Gap at charge neutrality of a Dirac cone in a hexagonal superlattice with plane group p6mm

In the infinite plane, H = σ·p + U + mσz with p = −i∇ and

U = 0.05 C₂
m = 0.5 − 0.2 C₁
C₁ = cos x + cos y + cos(x − y)
C₂ = cos(3x − 2y) + cos(3x − y) + cos(2x − 3y) + cos(2x + y) + cos(x − 3y) + cos(x + 2y)

The coordinates are the phases of the reciprocal basis vectors b₁ and b₂, the second anticlockwise of the first, and energies are in units of ħ|b₁| times the cone's velocity. Reciprocal vectors G = (h, j) have integer entries, and |G|² = h² + hj + j². Number the bands in order as …, −1, 1, …, continuing from the bare cones. Bound Δ = min E₁(k) − max E₋₁(k).

Bounds, including those on ‖W‖ and |k| below, are rounded outwards (lower ones down, upper ones up). Percentages and bounds on Δ come from the printed numbers.

Subdivision and term-by-term estimates bound the two entries of W = U + mσz: −0.01 ≤ 0.5 − 0.2 C₁ + 0.05 C₂ ≤ 0.81 and −0.96 ≤ −0.5 + 0.2 C₁ + 0.05 C₂ ≤ 0.4. So ‖W‖ ≤ 0.96.

H has no lowest level, so a truncated matrix A gives no bound by itself. In the window |E| < 0.67, and for |k| ≤ 0.578, an omitted wave keeps a margin d = |G| − 0.578 − 0.96 − 0.67. If every d is positive, the omitted block of H − E has an inverse between ±1/d, even while W is being switched on. So by the Schur complement, with N states kept, bands −1 and 1 lie between levels N/2 and N/2 + 1 of A − R and the same levels of A + R, where R = Σ W|p⟩⟨p|W/d over the omitted states. A bound counts only if it falls inside the window. Where a coarse search puts the edges:

states | least d | E₋₁ at Γ, in A | certified | E₁ at Γ, in A | certified
14 | (√3 − 0.578) − 1.63 ≈ −0.48 | −0.4425 | no bound | 0.4425 | no bound
38 | (√7 − 0.578) − 1.63 ≈ 0.44 | −0.4460 | [−0.463, −0.428] | 0.4437 | [0.423, 0.464]
86 | (√13 − 0.578) − 1.63 ≈ 1.40 | −0.44527 | [−0.44536, −0.44519] | 0.44228 | [0.44219, 0.44237]

In A, E₋₁ is too low with 38 states and too high with 14 states, and E₁ is too high with 14 or 38 states. The lattice's symmetries, with the spin turned to match and time reversed for each reflection, leave 1/12 of the zone, a triangle with corners Γ = (0, 0), M = (1/2, 0) and K = (1/3, 1/3).

k | bare cones | E₋₁ | E₁
Γ | 0, 0 | [−0.446, −0.445] | [0.442, 0.443]
M | −0.50, 0.50 | [−0.561, −0.559] | [0.554, 0.556]
K | −0.58, 0.58 | [−0.579, −0.576] | [0.571, 0.573]

A is affine in k. On a triangle, the top Ritz value of A + R in the centre's states up to band −1 is convex, and so greatest at a corner. Six triangles give E₋₁ ≤ −0.441:

corners | top Ritz value there
Γ, (1/8, 0), (1/24, 1/24) | −0.441, −0.454, −0.449
(1/24, 1/24), (1/8, 0), (1/12, 1/12) | −0.447, −0.456, −0.460
(1/12, 1/12), (1/4, 0), (1/6, 1/6) | −0.456, −0.487, −0.501
(1/8, 0), (1/4, 0), (1/12, 1/12) | −0.456, −0.487, −0.458
(1/6, 1/6), M, K | −0.491, −0.541, −0.561
(1/4, 0), M, (1/6, 1/6) | −0.487, −0.545, −0.494

For E₁, add to A − R a large multiple of the projector on the centre's states up to band −1. By its rank, the least eigenvalue is still at most the level that bounds E₁. That is concave, and so least at a corner. Six triangles give E₁ ≥ 0.438:

corners | least eigenvalue there
Γ, (1/8, 0), (1/24, 1/24) | 0.438, 0.451, 0.446
(1/24, 1/24), (1/8, 0), (1/12, 1/12) | 0.444, 0.453, 0.457
(1/12, 1/12), (1/4, 0), (1/6, 1/6) | 0.453, 0.483, 0.497
(1/8, 0), (1/4, 0), (1/12, 1/12) | 0.453, 0.483, 0.455
(1/6, 1/6), M, K | 0.487, 0.536, 0.555
(1/4, 0), M, (1/6, 1/6) | 0.483, 0.539, 0.490

Conversely, E₋₁ ≥ −0.44536 at Γ and E₁ ≤ 0.44237 there too, so Δ ≤ 0.88773. The slack is the distance to that, as a share of its size. Now bisect the worst cell repeatedly, each half keeping its parent's bound if that is better.

triangles | max E₋₁ ≤ | min E₁ ≥ | Δ ≥ | slack | time
6 + 6 | −0.4411 | 0.4381 | 0.8792 | 0.96% | 0.3 s
24 + 24 | −0.44519 | 0.44219 | 0.88738 | 0.039% | 1.1 s

So 0.88738 ≤ Δ ≤ 0.88773. Discarding the cells whose bounds rule them out puts the maximum within 0.019 of Γ and the minimum within 0.019 of Γ, up to symmetry.